Local energies for Rydberg atoms with blockade on a graph of five sites and seven bonds

The bonds ⟨ij⟩ are 1–2, 1–3, 1–4, 2–3, 2–4, 3–4, 4–5. Each atom is 0 or 1 (excited, at energy δ), and bonded atoms are never both excited. Each allowed flip has amplitude −g. Enclose the lowest eigenvalue E₀ for
  (a) g = 2; δ = −2 on site 5 and −1 elsewhere
  (b) g = 2 on sites 4, 5 and 1 elsewhere; δ = −2 on site 5 and 0 elsewhere
  (c) g = 1; δ = 1

Bounds are rounded outwards (lower ones down, upper ones up). Percentages come from the rounded numbers as printed.

(a) No off-diagonal element is positive, so by Perron–Frobenius some ground state is nonnegative and has every symmetry. Up to the site permutations (1 2 3) and (1 2), the amplitudes (with their weights) are ψ₁ on 00000 (1), ψ₂ on 10000 (3), ψ₃ on 00010 (1), ψ₄ on 00001 (1), ψ₅ on 10001 (3). The weight w counts the configurations that share an amplitude. H is symmetric for the squared norm Σ wψ², and ⟨H⟩ = Σ wψ(Hψ)/Σ wψ². On the amplitudes, H acts as
  (Hψ)₁ = −6ψ₂ − 2ψ₃ − 2ψ₄
  (Hψ)₂ = −2ψ₁ − ψ₂ − 2ψ₅
  (Hψ)₃ = −2ψ₁ − ψ₃
  (Hψ)₄ = −2ψ₁ − 2ψ₄ − 6ψ₅
  (Hψ)₅ = −2ψ₂ − 2ψ₄ − 3ψ₅
The row sums are −10, −5, −3, −10, −7, so E₀ ≥ −10 (Gershgorin).

For any positive ψ, the lowest level is a weighted average of the entry-by-entry ratios Hψ/ψ, as the overlap of ψ with that nonnegative ground state shows. So the least ratio is a lower bound (Barta), while ⟨H⟩ is an upper bound. ψ = (5, 3, 2, 6, 4) gives Hψ = (−34, −21, −12, −46, −30), with ratios of about −6.8, −7, −6, −7.67, −7.5. The least gives E₀ ≥ −23/3 ≥ −7.6667, and ⟨H⟩ = (−170 − 189 − 24 − 276 − 360)/(25 + 27 + 4 + 36 + 48) = −1019/140 ≤ −7.2785.

ψ = (10, 6, 4, 14, 9) gives Hψ = (−72, −44, −24, −102, −67), with ratios of about −7.2, −7.33, −6, −7.29, −7.44. The least gives E₀ ≥ −67/9 ≥ −7.4445, and ⟨H⟩ = (−720 − 792 − 96 − 1428 − 1809)/(100 + 108 + 16 + 196 + 243) = −95/13 ≤ −7.3076.

ψ = (50, 31, 16, 73, 48) gives Hψ = (−364, −227, −116, −534, −352), with ratios of about −7.28, −7.32, −7.25, −7.32, −7.33. The least gives E₀ ≥ −22/3 ≥ −7.3334, and ⟨H⟩ = (−18200 − 21111 − 1856 − 38982 − 50688)/(2500 + 2883 + 256 + 5329 + 6912) ≤ −7.3175.

Hence −7.3334 ≤ E₀ ≤ −7.3175, a gap of 0.37% of the trial energy's depth below the best unsymmetrized configuration (at −3). Numerically (uncertified) E₀ ≈ −7.3176, so the lower bound has over 99% of the slack.

(b) Now
  (Hψ)₁ = −3ψ₂ − 2ψ₃ − 2ψ₄
  (Hψ)₂ = −ψ₁ − 2ψ₅
  (Hψ)₃ = −2ψ₁
  (Hψ)₄ = −2ψ₁ − 2ψ₄ − 3ψ₅
  (Hψ)₅ = −2ψ₂ − ψ₄ − 2ψ₅
The row sums are −7, −3, −2, −7, −5, so E₀ ≥ −7.

ψ = (4, 2, 2, 5, 3) gives Hψ = (−20, −10, −8, −27, −15), with ratios −5, −5, −4, −5.4, −5. The least gives E₀ ≥ −27/5 = −5.4, and ⟨H⟩ = (−80 − 60 − 16 − 135 − 135)/(16 + 12 + 4 + 25 + 27) = −71/14 ≤ −5.0714.

ψ = (12, 6, 5, 16, 9) gives Hψ = (−60, −30, −24, −83, −46), with ratios of about −5, −5, −4.8, −5.19, −5.11. The least gives E₀ ≥ −83/16 = −5.1875, and ⟨H⟩ = (−720 − 540 − 120 − 1328 − 1242)/(144 + 108 + 25 + 256 + 243) = −1975/388 ≤ −5.0902.

ψ = (40, 20, 16, 56, 31) gives Hψ = (−204, −102, −80, −285, −158), with ratios of about −5.1, −5.1, −5, −5.09, −5.10. The least gives E₀ ≥ −51/10 = −5.1, and ⟨H⟩ = (−8160 − 6120 − 1280 − 15960 − 14694)/(1600 + 1200 + 256 + 3136 + 2883) ≤ −5.0924.

Hence −5.1 ≤ E₀ ≤ −5.0924, a gap of 0.25% of the trial energy's depth below the best unsymmetrized configuration (at −2). Numerically E₀ ≈ −5.09251, so the lower bound has 99% of the slack.

(c) Now
  (Hψ)₁ = −3ψ₂ − ψ₃ − ψ₄
  (Hψ)₂ = −ψ₁ + ψ₂ − ψ₅
  (Hψ)₃ = −ψ₁ + ψ₃
  (Hψ)₄ = −ψ₁ + ψ₄ − 3ψ₅
  (Hψ)₅ = −ψ₂ − ψ₄ + 2ψ₅
The row sums are −5, −1, 0, −3, 0, so E₀ ≥ −5.

ψ = (4, 2, 2, 2, 1) gives Hψ = (−10, −3, −2, −5, −2), with ratios −2.5, −1.5, −1, −2.5, −2. The least gives E₀ ≥ −5/2 = −2.5, and ⟨H⟩ = (−40 − 18 − 4 − 10 − 6)/(16 + 12 + 4 + 4 + 3) = −2.

ψ = (20, 8, 7, 12, 5) gives Hψ = (−43, −17, −13, −23, −10), with ratios of about −2.15, −2.125, −1.86, −1.92, −2. The least gives E₀ ≥ −2.15, and ⟨H⟩ = (−860 − 408 − 91 − 276 − 150)/(400 + 192 + 49 + 144 + 75) = −357/172 ≤ −2.0755.

ψ = (85, 34, 28, 47, 20) gives Hψ = (−177, −71, −57, −98, −41), with ratios of about −2.08, −2.09, −2.04, −2.09, −2.05. The least gives E₀ ≥ −71/34 ≥ −2.0883, and ⟨H⟩ = (−15045 − 7242 − 1596 − 4606 − 2460)/(7225 + 3468 + 784 + 2209 + 1200) ≤ −2.0790.

Hence −2.0883 ≤ E₀ ≤ −2.0790, a gap of 0.45% of the trial energy's depth below the best unsymmetrized configuration (at 0). Numerically E₀ ≈ −2.07912, so the lower bound has 99% of the slack.